Beyond T2 with three-electron density matrices: singlet GaAl at 4.3 Å, (6e, 8o)

The bond is stretched from 2.50 to 4.3 Å. H is the Coulomb Hamiltonian of 6 electrons in the 8 natural orbitals of a ¹A₁ CASSCF/def2-SVP solution, with 19 inner orbitals (10 a₁, 1 a₂, 4 b₁, 4 b₂) kept full. This finite model is defined by its integrals in double precision, and its lower bounds say nothing about the continuum.

Orbitals (C2v labels; main atomic weights):
1 (a₁): σ; Ga 4s 84%, Al 3s 13%
2 (a₁): σ*; Al 3s 84%, Ga 4s 14%
3 (a₁): σ; Al 3p 49%, Ga 4p 48%
4 (a₁): σ*; Ga 4p 49%, Al 3p 49%
5 (b₁), 6 (b₂): Al 3pπ
7 (b₁), 8 (b₂): Ga 4pπ

The determinant Φ with occupations |22200000⟩ lies at −2164.7326 hartree. E is H's lowest singlet eigenvalue, in millihartree (mEh) from there, and −E will be called the correlation energy. How much of the gap that the two-electron conditions leave do the four three-electron conditions close, and which of them matter?

Energy bounds are rounded outwards (lower ones down, upper ones up). The gaps and percentages that follow come from the printed numbers.

⟨H⟩ is linear in the one- and two-electron density matrices (the moments), so its minimum under conditions that every state obeys is a lower bound, here certified in interval arithmetic. The minimizing moments are called the optimum. With annihilators a, occupations n = a†a and their total N, ⟨B†B⟩ ≥ 0 for any linear combination B of monomials aa (D), a†a† (Q) or a†a (G). For aaa (T1) or a†aa (T2), the three-electron terms cancel in ⟨B†B + BB†⟩ ≥ 0. The moments are spin-invariant, and obey the sum rules ⟨X(N − 6)⟩ = ⟨XS_z⟩ = 0 for X = 1 or a†a.

Full CI (328 ¹A₁ functions) gives a state Ψ with the leading weights |22200000⟩ 0.783, |22020000⟩ 0.129, |20202000⟩ 0.012, |20200200⟩ 0.012, |02200020⟩ 0.0091, |02200002⟩ 0.0091. Ψ proves E ≤ −83.5600 and is numerically exact, so a lower bound's gap to that is its own slack. With two-electron moments alone:
conditions | E ≥ | gap | gap over −E | seconds
DQG | −89.85 | 6.29 | 7.5% | 0.2
DQG+T1 | −88.06 | 4.50 | 5.4% | 0.5
DQG+T1+T2 | −83.5986 | 0.0386 | 0.046% | 2.6

T1 and T2 each ask only that a sum of two squares be positive. With three-electron moments as further unknowns, each square can be held positive alone: ⟨B†B⟩ ≥ 0 for B of type aaa (D3) and a†a†a† (Q3), which add up to T1, and a†aa (E3) and a†a†a (F3), which add up to T2. The sum rules, now also with X = a†a†aa, tie the 20 electron triples to the 15 pairs. The unknowns grow from 352 to 4,488, and the new conditions are matrices of these sizes, by spatial symmetry.
operators | a₁ | a₂ | b₁ | b₂
D3, Q3, spin 1/2 | 52 | 32 | 42 | 42
D3, Q3, spin 3/2 | 12 | 16 | 14 | 14
E3, F3, spin 1/2 | 160 | 96 | 128 | 128
E3, F3, spin 3/2 | 64 | 48 | 56 | 56

Each line below adds some of them to DQG+T1+T2. An eigenvalue is the least value of a condition's mean square over B with coefficients of norm 1, and the last column has those below −10⁻⁵ of the conditions left out, at the optimum found. That optimum is uncertified. Its three-electron moments do not enter ⟨H⟩ and need not be unique, so one violated inequality can sometimes be mended at no cost, even where the whole condition cannot.
added | E ≥ | gap over −E | share of the DQG+T1+T2 gap closed | seconds | eigenvalues
D3 and Q3 | −83.5985 | 0.046% | 0.3% | 75 | E3 −0.0034, F3 −0.0038
E3 | −83.5737 | 0.016% | 65% | 76 | D3 −0.00002, Q3 −0.00041, F3 −0.00048
F3 | −83.5894 | 0.035% | 24% | 74 | D3 −0.0069, E3 −0.013
E3 and F3 | −83.5646 | 0.0055% | 88% | 84 | D3 −0.00003
all four | −83.5639 | 0.0047% | 90% | 91 | –

With D3 and Q3, the optimum violates F3, for example on orbitals 1 [σ] and 4 [σ*]. For B = a†₁↑a†₄↑a₄↓, B†B = (1−n₁↑)(1−n₄↑)n₄↓ = n₄↓ − n₁↑n₄↓ − n₄↑n₄↓ + n₁↑n₄↑n₄↓ has the rounded mean 0.0000 in Ψ, but −0.0005 in that optimum. T2 lets this pass, because the optimum's ⟨BB†⟩ is about 0.00081, which makes up for it. Imposing this inequality alone gains next to nothing.

With F3, the optimum violates E3, for example on orbitals 5, 6 [Al 3pπ] and 7, 8 [Ga 4pπ]. Take B₁ = a†₈↓a₆↑a₅↓ and B₂ = a†₆↓a₈↑a₇↓.
rounded mean of | Ψ | optimum
B₁†B₁ = n₅↓n₆↑(1−n₈↓) = n₅↓n₆↑ − n₅↓n₆↑n₈↓ | 0.000 | 0.000
B₂†B₂ = (1−n₆↓)n₇↓n₈↑ | 0.000 | 0.000
B₁†B₂ = a†₅↓a†₆↑a₈↓a†₆↓a₈↑a₇↓ = −a†₅↓a†₆↑a†₆↓a₈↓a₈↑a₇↓ | 0.000 | 0.007
In the last column B₁ has a mean square of about zero, which by Cauchy–Schwarz leaves no room for such a cross term. For B = B₁ − B₂, ⟨B†B⟩ = 0.000 + 0.000 − 2×0.007 = −0.014, against 0.000 in Ψ. T2 lets this pass, because the optimum's ⟨BB†⟩ is about 0.054, which makes up for it. Imposing this 2×2 block alone gains next to nothing.

The optima can be compared with Ψ. In this selection, n with no arrow counts both spins, and S is an orbital's spin.
rounded mean of | Ψ | all four | DQG+T1+T2 | DQG
n₁ | 1.929 | 1.929 | 1.929 | 1.911
n₂ | 1.910 | 1.910 | 1.910 | 1.885
n₃ | 1.701 | 1.701 | 1.701 | 1.650
n₄ | 0.288 | 0.288 | 0.288 | 0.305
n₅, n₆ | 0.047 | 0.047 | 0.047 | 0.071
n₇, n₈ | 0.039 | 0.039 | 0.039 | 0.054
a†₄↑a†₄↓a₃↓a₃↑ | −0.342 | −0.342 | −0.342 | −0.332
a†₅↑a†₅↓a₂↓a₂↑ | −0.119 | −0.119 | −0.119 | −0.130
a†₇↑a†₇↓a₁↓a₁↑ | −0.105 | −0.105 | −0.105 | −0.116
S₁·S₂ | −0.012 | −0.012 | −0.012 | −0.010
S₂·S₃ | −0.007 | −0.007 | −0.007 | −0.002

So −83.5639 ≤ E ≤ −83.5600. The three-electron conditions divide the gap by about 0.0386/0.0039 = 9.9, for 35 times the run time.